Relaxation rate of a birth–death process with saturable gain

A count n = 0, 1, 2, … rises by one at rate b(n) = 0.5n(n − 1) + 4(n + 1)/(n + 6) (pairwise autocatalysis + saturable gain) and falls by one at rate d(n) = 0.05n(n − 1)(n − 2) + 6 min(n, 3) (three-body loss + service). Bound the generator's gap Δ, with no cut-off on n.

Bounds are rounded outwards (lower ones down, upper ones up), and the constant B in Hardy's inequality is rounded up. Percentages come from the printed bounds.

For any observable f, the differences f(n+1) − f(n) decay under a tridiagonal matrix whose row n is −d(n), a(n) = b(n) + d(n+1), −b(n+1). Constants drop out, so its lowest level is Δ. A positive trial vector with successive ratios v(n) gives Chen's Barta-type bound Δ ≥ inf κ(n), κ = a(n) − d(n)/v(n−1) − b(n+1)v(n).
With v = 1, κ = (3n⁴ + 16n³ − 173n² − 966n − 400)/[20(n + 6)(n + 7)] for n ≥ 3, and runs 116/21, 65/14, 181/45, −209/90, −131/55, −71/33, −127/78, …. Its least value is at n = 4, and gives no bound.
With v = 9/8, κ = (4n⁵ + 103n⁴ − 34n³ − 8023n² − 20490n + 41760)/[720(n + 6)(n + 7)] for n ≥ 3, and runs 113/21, 5.00, 4.76, −58/45, −1.77, −131/66, −1.89, −1.46, …. Its least value is at n = 5, and gives no bound.

From π(n+1)/π(n) = b(n)/d(n+1), the equilibrium π runs 0.89, 0.099, 0.0094, …, with median 0. Hardy's inequality gives Δ ≥ 1/(4B), where B is the largest product of a tail's probability and the resistance Σ1/(πb) between it and the median. From the unrounded π, the largest is 0.0000820 × 3344 for n ≥ 8. So Δ ≥ 1/(4 × 0.275) ≥ 0.909.

To force κ ≥ x, take p(n) = b(n+1)v(n) from the pivots p(n) = a(n) − x − b(n)d(n)/p(n−1). Long values of b, d and a are shown to five digits, but used unrounded:
n | b | d | a | p at x = 2.02, rounded down | at 2.03, up
0 | 2/3 | 0 | 20/3 | 4.6466 | 4.6367
1 | 8/7 | 6 | 92/7 | 9.6471 | 9.634
2 | 2.5 | 12 | 20.8 | 15.67 | 15.657
3 | 43/9 | 18.3 | 1079/45 | 16.378 | 16.364
4 | 8 | 19.2 | 29 | 17.601 | 17.584
5 | 134/11 | 21 | 398/11 | 19.627 | 19.604
6 | 52/3 | 24 | 275/6 | 22.618 | 22.584
7 | 305/13 | 28.5 | 3787/65 | 26.678 | 26.625
8 | 214/7 | 34.8 | 2582/35 | 31.872 | 31.784
9 | 116/3 | 43.2 | 278/3 | 38.237 | 38.082
10 | 47.75 | 54 | 115.25 | 45.795 | 45.511
11 | 983/17 | 67.5 | 2411/17 | 54.573 | 54.033
12 | 620/9 | 84 | 7771/45 | 64.633 | 63.564
13 | 1538/19 | 103.8 | 19774/95 | 76.126 | 73.931
14 | 94 | 127.2 | 248.5 | 89.414 | 84.741
15 | 2269/21 | 154.5 | 6175/21 | 105.33 | 95.025
16 | 1354/11 | 186 | 3796/11 | 125.7 | 102.13
17 | 3200/23 | 222 | 401.93 | 154.19 | 97.473
18 | 937/6 | 262.8 | 6973/15 | 196.67 | 41.791
19 | 174.2 | 308.7 | 534.2 | – | −754.6
As p(18) ≥ b(19), continue with v = 1. Then κ(19 + j) − 2.02 ≥ (15j⁴ + 1220j³ + 35983j² + 450178j + 1966200)/[100(j + 25)(j + 26)] ≥ 0, so Δ ≥ 2.02. The pivot −754.6 shows that a finite block has a level at or below 2.03, so Δ ≤ 2.03.

The same two tests, with x optimized:
pivots kept | tail v | Δ ≥ | Δ ≤ | width over the best upper bound | seconds
4 | 11/10 | none | 5.32 | – | 0.2
7 | 1 | none | 4.36 | – | 0.1
11 | 1 | 1.37 | 2.56 | 59% | 0.1
15 | 1 | 1.965 | 2.097 | 6.5% | 0.2
19 | 1 | 2.0230 | 2.0303 | 0.36% | 0.2
22 | 1 | 2.02516 | 2.02573 | 0.028% | 0.2
26 | 1 | 2.02530 | 2.02532 | <0.001% | 0.2

So 2.02530 ≤ Δ ≤ 2.02532, a width of under 0.001% of the upper bound. Hardy reaches 45% of that bound. The test function n has ⟨b⟩/Var n ≈ 0.7460/0.1533, about 2.40 times that bound (uncertified).